Onsager's bound for 50 ions in a round harmonic trap

50 classical point ions move in three dimensions, each of charge q = 1. A pair at distance r has the energy qq′/r, and the trap gives each particle ρ²/2, where ρ is its distance from the centre. Enclose the lowest energy E₀.

Bounds are rounded outwards (lower ones down, upper ones up). Gaps come from the printed bounds.

Onsager's idea is to smear each charge over a ball of radius a. By Newton's theorem that can only lower the repulsions, and it adds the self-energy 3q²/(5a). The result is a charged fluid, whose energy is convex in its density, so it can't lie below the fluid's equilibrium.

The fluid. A layer that encloses the charge y balances at ρ³ = y, and adds (3/2)(y²)^(1/3) per unit charge, whose integral is 0.9(y⁵)^(1/3). Here y runs from 0 to 50, so ρ runs from 0 to 3.684 and the energy is 610.74396.

Smearing also raises a particle's trap energy by (3/10)qa². The two costs are least at a³ = q, when the ball has the fluid's density, and then total 0.9q²/a. So a = 1, and with the unrounded a each particle costs 0.9. Subtracting 45.00000 gives E₀ ≥ 565.743.

The best of 300 numerical descents gives 565.743 ≤ E₀ ≤ 566.533. Its particles lie at these ρ:
fluid | crystal | 2a | median distance to the nearest particle
0.00–3.68 | 9 at 1.41–1.48, 41 at 2.90–3.06 | 2.00 | 1.61

Overlapping balls account for 18.8% of the gap (uncertified, from unrounded values): 180 pairs within 2.00, the closest at 1.58. The rest is the smeared crystal's energy above the fluid's. Relative to the correlation energy, 44.21, by which the crystal undercuts the 610.74396 of the fluid, the gap is 1.8%. Other shapes, each at its best size, do no better:
smearing | lower bound | gap
hollow spheres | 563.49 | 6.9%
Gaussian clouds | 564.21 | 5.3%

By the virial theorem the trap holds a third of E₀, so in any ground state its energy is between 188.581 and 188.845, and the root-mean-square ρ between 2.7464 and 2.7485.